XY chain of three spins with a staggered mode

With Pauli matrices X, Y, Z, and no cut-off on the quanta, whose energy is the unit,
H = h + a†a + gV(a + a†), g = 0.4,
h = X₁ + X₂ + X₃ + 0.25(X₁X₂ + Y₁Y₂ + X₂X₃ + Y₂Y₃),
V = Z₁ − Z₂ + Z₃.
Enclose the lowest energy E.

Bounds are rounded outwards (lower ones down, upper ones up). Gaps come from the printed numbers.

h has the lowest level −2.536. With |A|² = A†A, dropping |a + gV|² leaves h − 0.16V² ≥ −3.025, where
V² = 3 − 2(Z₁Z₂ − Z₁Z₃ + Z₂Z₃).
The bound ignores the commutators
C = [h, V] = −2i(Y₁ − Y₂ + Y₃) + i(X₁Y₂ − Y₁X₂ − X₂Y₃ + Y₂X₃),
D = [V, C] = −4(X₁ + X₂ + X₃) − 4(X₁X₂ + Y₁Y₂ + X₂X₃ + Y₂Y₃),
C†C = 16 + 4(X₁ + X₃) + 8X₂ − 8(Y₁Y₂ + Y₂Y₃) − 2(Z₁Z₂ − X₁X₃ + Z₂Z₃) + 10Y₁Y₃ − 4(X₁Y₂Y₃ + Y₁Y₂X₃) + 8Y₁X₂Y₃.

Eigenstates have ⟨[H, Va]⟩ = ⟨(C − V)a − gV²⟩ = 0. Adding cg times this and its adjoint turns the square into |a + g(1 − c)V − gcC|², and leaves h − g²[(1 + c²)V² − c(1 − c)D + c²C†C]. Its lowest level, a lower bound on E for any c, is at least −3.003 at c = 0.05, −2.988 at 0.1, −2.983 at 0.15, −2.987 at 0.2 and −3.001 at 0.25 (near the best of eleven values tried, 6 ms in all). For c = 0.15 the operator is
h − 0.1636V² + 0.0204D − 0.0036C†C = −0.5484 + 0.904(X₁ + X₃) + 0.8896X₂ + 0.1684(X₁X₂ + X₂X₃) + 0.1972(Y₁Y₂ + Y₂Y₃) + 0.3344(Z₁Z₂ + Z₂Z₃) − 0.0072X₁X₃ − 0.036Y₁Y₃ − 0.3272Z₁Z₃ + 0.0144(X₁Y₂Y₃ + Y₁Y₂X₃) − 0.0288Y₁X₂Y₃.

The adiabatic bound works with the coordinate q = (a + a†)/2 instead. The zero-point energy of an oscillator of frequency κ gives a†a ≥ (1 − κ²)q² − (1 − κ)/2, and what is left can be minimized at each q. The lowest level of h + 0.8qV is concave in q, so it lies above its chords, and its slope is at most 2.4 in size. At q = 0, ±0.2, …, ±1.4 it is at least −2.536, −2.599, −2.768, −3.011, −3.306, −3.637, −3.995, −4.374. With κ = 0.3 the worst piece is −1.982 − 1.655q + 0.91q² − 0.35, at q ≈ 0.909, so E ≥ −3.085. A finer and wider grid gives −3.081 at κ = 0.3, and a coherent state at q = 0.8 gives E ≤ −2.665.

Ritz gives −2.730 with 1 quantum, −2.802 with 2, −2.8384 with 4 and −2.8415047 with 8. From below, E ≥ x if every 8×8 pivot Fₙ = h + n − x − (n + 1)g²VFₙ₊₁⁻¹V is positive, where a completed square shows Fₙ ≥ n/2 for large n. With that and Ritz at 18 quanta, E is in [−2.8415075, −2.8415074] (20 ms). Relative to the shift from h's level (≈ 0.306) the gaps are 60% (square), 46% (commutator) and 78% (adiabatic).

uncertified means | h | V² | D | C†C
lowest level at c = 0 | −2.41 | 3.86 | 3.38 | 1.84
at c = 0.15 | −2.34 | 4.22 | 2.88 | 2.15
Ritz state, with ⟨a†a⟩ ≈ 0.38 | −2.24 | 4.25 | 5.50 | 5.92

As g varies, with the lower bounds on the left:
g | square | commutator (c) | adiabatic (κ) | E | coherent state
0.1 | −2.561 | −2.555 (0.25) | −2.562 (0.95) | [−2.549, −2.548] | −2.535
0.2 | −2.638 | −2.616 (0.25) | −2.643 (0.8) | [−2.589, −2.588] | −2.535
0.3 | −2.782 | −2.742 (0.2) | −2.797 (0.55) | [−2.672, −2.671] | −2.535
0.4 | −3.025 | −2.983 (0.15) | −3.081 (0.3) | [−2.842, −2.841] | −2.665
0.6 | −4.211 | −4.057 (0.05) | −4.369 (0.1) | [−3.932, −3.931] | −3.890
0.8 | −6.476 | −6.249 (0.05) | −6.640 (0.05) | [−6.165, −6.164] | −6.149